A particle in a polyomino of 13 squares with three partitions

· A B · ·
· C D E F
· G H I ·
J K L M ·

A to M are unit squares. Walls of zero thickness stand between B and D, between C and G and between D and E. Bound the lowest eigenvalue λ of the continuum −∇² in the lettered region, with ψ = 0 on its walls. How much does λ rise when one square is removed?

Bounds, including those on each rise, are rounded outwards (lower ones down, upper ones up). Gaps and rises come from the printed bounds.

Enlarging the region lowers λ, so the enclosing 5×4 box gives λ ≥ π²(1/25 + 1/16) ≥ 1.011. Rounding it into a disc of the same area 13 also lowers it (Faber–Krahn), so λ ≥ 2.4048²π/13 ≥ 1.397. Along a wall-to-wall chord of length ℓ, the kinetic energy is at least π²/ℓ² per unit probability. Summed over the axis-parallel chords through a point, 1/ℓ² is 1/16 + 1/9 = 25/144 in L and M; 1/9 + 1/9 = 2/9 in H and I; 1/16 + 1/4 = 5/16 in K; 1/9 + 1/4 = 13/36 in D, E and G; 1/4 + 1/4 = 1/2 in A and C; 1/16 + 1 = 17/16 in J; and no less in B and F. So λ ≥ 25π²/144 ≥ 1.713.

The inscribed 3×2 rectangle GHIKLM gives λ ≤ 13π²/36 ≤ 3.565. A better trial state mixes the normalized ground states of four rectangles, each extended by zero: u₁ on GHIKLM (3×2, level 3.565), u₂ on JKLM (4×1, level 10.49), u₃ on DHL (1×3, level 10.97) and u₄ on EIM (1×3, level 10.97). Where they overlap, (∫uᵢuⱼ, ∫∇uᵢ·∇uⱼ) is (0.534, 1.65) for u₁u₂; (0.580, 1.28) for u₁u₃; (0.290, 0.637) for u₁u₄; (0.207, 0.356) for u₂u₃; (0.0859, 0.148) for u₂u₄. These are rounded to the safe side, and ψ = 20u₁ + u₂ + 2u₃ + u₄ has ∫ψ² ≥ 486.3598 and ∫|∇ψ|² ≤ 1686.94, so λ ≤ 3.469.

Hersch's method gives each shared edge its own number p, and adds p∫ψ² over that edge to the energy on one side and −p∫ψ² on the other, which changes nothing in total. Each square then separates into intervals with these Robin coefficients at their ends (∞ at walls), and λ is at least the lowest square's level. The table gives each interval's two coefficients and its ground state, with rounded constants and coordinates measured within the square, and adds up the exact levels, each rounded down.

square | x ends: ground state | y ends: ground state | level ≥
A | (∞, 2.7): sin(2.41x) | (−1.8, ∞): sinh(1.68(1−y)) | 5.819 − 2.819 = 3.000
B | (−2.7, ∞): sinh(2.67(1−x)) | (∞, ∞): sin(πy) | −7.153 + 9.869 = 2.716
C | (∞, −1.6): sinh(1.43x) | (∞, 1.8): sin(2.25y) | −2.031 + 5.046 = 3.015
D | (1.6, ∞): sin(2.20(1−x)) | (−1.6, ∞): sinh(1.43(1−y)) | 4.838 − 2.031 = 2.807
E | (∞, 2.7): sin(2.41x) | (−1.8, ∞): sinh(1.68(1−y)) | 5.819 − 2.819 = 3.000
F | (−2.7, ∞): sinh(2.67(1−x)) | (∞, ∞): sin(πy) | −7.153 + 9.869 = 2.716
G | (∞, −0.9): sin(0.542x) | (0.1, ∞): sin(1.63(1−y)) | 0.294 + 2.663 = 2.957
H | (0.9, 0.6): cos(1.15x − 0.67) | (0.3, 1.6): cos(1.18y − 0.25) | 1.315 + 1.398 = 2.713
I | (−0.6, ∞): sin(1.05(1−x)) | (0.5, 1.8): cos(1.31y − 0.37) | 1.108 + 1.710 = 2.818
J | (∞, −2.7): sinh(2.67x) | (∞, ∞): sin(πy) | −7.153 + 9.869 = 2.716
K | (2.7, −0.5): sin(0.695x + 0.25) | (∞, −0.1): sin(1.50y) | 0.483 + 2.263 = 2.746
L | (0.5, 0.5): cos(0.960x − 0.48) | (∞, −0.3): sin(1.35y) | 0.921 + 1.829 = 2.750
M | (−0.5, ∞): sin(1.17(1−x)) | (∞, −0.5): sin(1.17y) | 1.358 + 1.358 = 2.716

Hence λ ≥ 2.713, set by H. Subdividing tightens this. Each row below uses the optimal p on its grid for the lower bound, and Rayleigh–Ritz with piecewise biquadratic functions for the upper one. Graded parts grow as 1:3:5:… from both ends.

parts per side | numbers p | functions | lower | upper | gap/upper | time
1 | 14 | 29 | 2.772 | 3.189 | 13% | 5 ms
2 equal | 80 | 161 | 2.896 | 3.133 | 7.6% | 10 ms
4 equal | 368 | 737 | 2.978 | 3.106 | 4.1% | 30 ms
8 equal | 1568 | 3137 | 3.025 | 3.093 | 2.2% | 0.1 s
8 graded | 1568 | 3137 | 3.055 | 3.083 | 0.91% | 0.1 s
16 graded | 6464 | 12929 | 3.0713 | 3.0802 | 0.29% | 0.5 s

The certificate's 2.713 closes 73% of the gap between the chords' 1.713 and the upper bound 3.0802.

Removing a square can only raise λ. The same method encloses the new level, here for seven of the squares, favouring the well-occupied ones, beside the (uncertified) probability that each held before. Rises are measured from [3.0713, 3.0802].

removed | probability | lower | upper | rise
C, which cuts off AB | 0.1% | 3.106 | 3.118 | 0.83% to 1.6%
E, which cuts off F | 0.4% | 3.177 | 3.187 | 3.1% to 3.8%
G | 9.3% | 4.192 | 4.211 | 36% to 38%
H, which cuts off ABCD | 36% | 8.021 | 8.055 | 160% to 163%
I, which cuts off EF | 12% | 4.264 | 4.280 | 38% to 40%
L | 24% | 6.310 | 6.390 | 104% to 109%
M | 7.8% | 4.055 | 4.079 | 31% to 33%